The best order of 5 unequal ions on a ring

5 classical particles move on a circle of radius 1: 1 of kind A (charge q = 1), 1 of kind B (charge q = 3), 1 of kind C (charge q = 4), 1 of kind D (charge q = 6) and 1 of kind E (charge q = 9). A pair at chord distance r adds qq′/r. Find the order in the ground state, and enclose its energy E₀.

Bounds, including the cost of other orders, are rounded outwards (lower ones down, upper ones up), and the closest rival's energy down and its slack up. Percentages come from the printed bounds.

Clusters first. Each pair is best off diametrically opposite, which gives AB 1 × 1.5, AC 1 × 2, AD 1 × 3, AE 1 × 4.5, BC 1 × 6, BD 1 × 9, BE 1 × 13.5, CD 1 × 12, CE 1 × 18, DE 1 × 27. So E₀ ≥ 96.5. The sum of a triple's three such pair energies has the minimum (certified as below) ABC 10.611 (×1), ABD 14.895 (×1), ABE 21.231 (×1), ACD 18.665 (×1), ACE 26.573 (×1), ADE 37.140 (×1), BCD 30.938 (×1), BCE 42.503 (×1), BDE 56.052 (×1), CDE 65.133 (×1). Each pair lies in 3 triples, and dividing the total by 3 gives E₀ ≥ 107.91. The 5 clusters of 4, divided by 3, give 117.16.

In a fixed cyclic order a pair's angle θ stays between 0 and 2π, and with r = 2 sin(θ/2) its energy has a second derivative of at least (1/8)qq′. Under shifts δ with Σqδ = 0, the pairs' Taylor terms ½ × (1/8)qq′(δ − δ′)² add up to (23/16)Σqδ², as Σq = 23. So trial angles with net torques G (per radian) bound their whole order by E ≥ E_trial − Σ (4/23)G²/q. Take ACDBE at 0, 49, 129.4, 204.2, 291.7 degrees. For each later particle, a row gives the distance, the pair energy and the torque on that particle, each calculated from the angles.
A₁ | 0.8294, 4.822842, 5.29138 | 1.8082, 3.3182811, 0.78427 | 1.9556, 1.5340823, −0.16444 | 1.1227, 8.0162263, −5.90884
C₂ | 1.2909, 18.5914588, 11.00001 | 1.9533, 6.1433094, 0.67535 | 1.708, 21.0771565, −6.42016
D₃ | 1.2148, 14.8178433, 9.69047 | 1.9762, 27.3253216, 2.1273
B₄ | 1.383, 19.522408, 10.19669
particle | G | slack
A₁ | −0.00237 | 9.77×10⁻⁷
C₂ | 0.03618 | 5.69×10⁻⁵
D₃ | −0.03349 | 3.25×10⁻⁵
B₄ | 0.00469 | 1.28×10⁻⁶
E₅ | −0.00501 | 4.85×10⁻⁷
The rows' pair energies sum to 17.6914317 + 45.8119247 + 42.1431649 + 19.522408. The minimum for ACDBE is therefore in [125.168837, 125.168930].

trial for ACDBE | lower | upper | gap/E₀
equal spacing | 118.8 | 128.2 | 7.5%
equilibrium rounded to 5° | 125.09 | 125.21 | 0.096%
equilibrium rounded to 1° | 125.1659 | 125.1708 | 0.0039%
equilibrium rounded to 0.1° | 125.168837 | 125.168930 | 7.4×10⁻⁵%
Measured from the final upper bound, the cluster bounds leave 23%, 14% and 6.4%.

The closest rival, ADCBE, taken at 0, 59, 139, 203, 290, has the torques −0.0252, −0.1434, 0.0594, 0.1082, 0.0011, so it can't go below its energy less its slack, 125.17636 − 0.00154 = 125.17482. Certifying all 12 orders (up to rotation and reflection) at their equilibria, in interval arithmetic, took 0.02 s.
rank | order | spacings, each to the nearest degree | E, at least
1 | ACDBE | 49, 80, 75, 88, 68 | 125.168908
2 | ADCBE | 59, 80, 64, 87, 70 | 125.17587
3 | ADBCE | 59, 73, 64, 94, 70 | 125.2276
4 | ABDCE | 43, 73, 81, 95, 67 | 125.275
5 | ACEBD | 48, 94, 88, 75, 56 | 125.286
6 | ABECD | 42, 86, 95, 81, 56 | 125.358
7 | ACBDE | 49, 63, 74, 107, 68 | 125.434
8 | ABCDE | 43, 63, 80, 107, 67 | 125.497
9 | ACBED | 47, 63, 87, 107, 56 | 125.504
10 | ABCED | 42, 63, 94, 106, 55 | 125.645
11 | ABEDC | 41, 86, 107, 80, 46 | 125.656
12 | ABDEC | 41, 73, 107, 93, 46 | 125.717
The first equilibrium's energy is at most 125.168909. So 125.168908 ≤ E₀ ≤ 125.168909, and the ground state is ACDBE. Any inequivalent order costs at least 0.0069 more, about 0.0055% of E₀.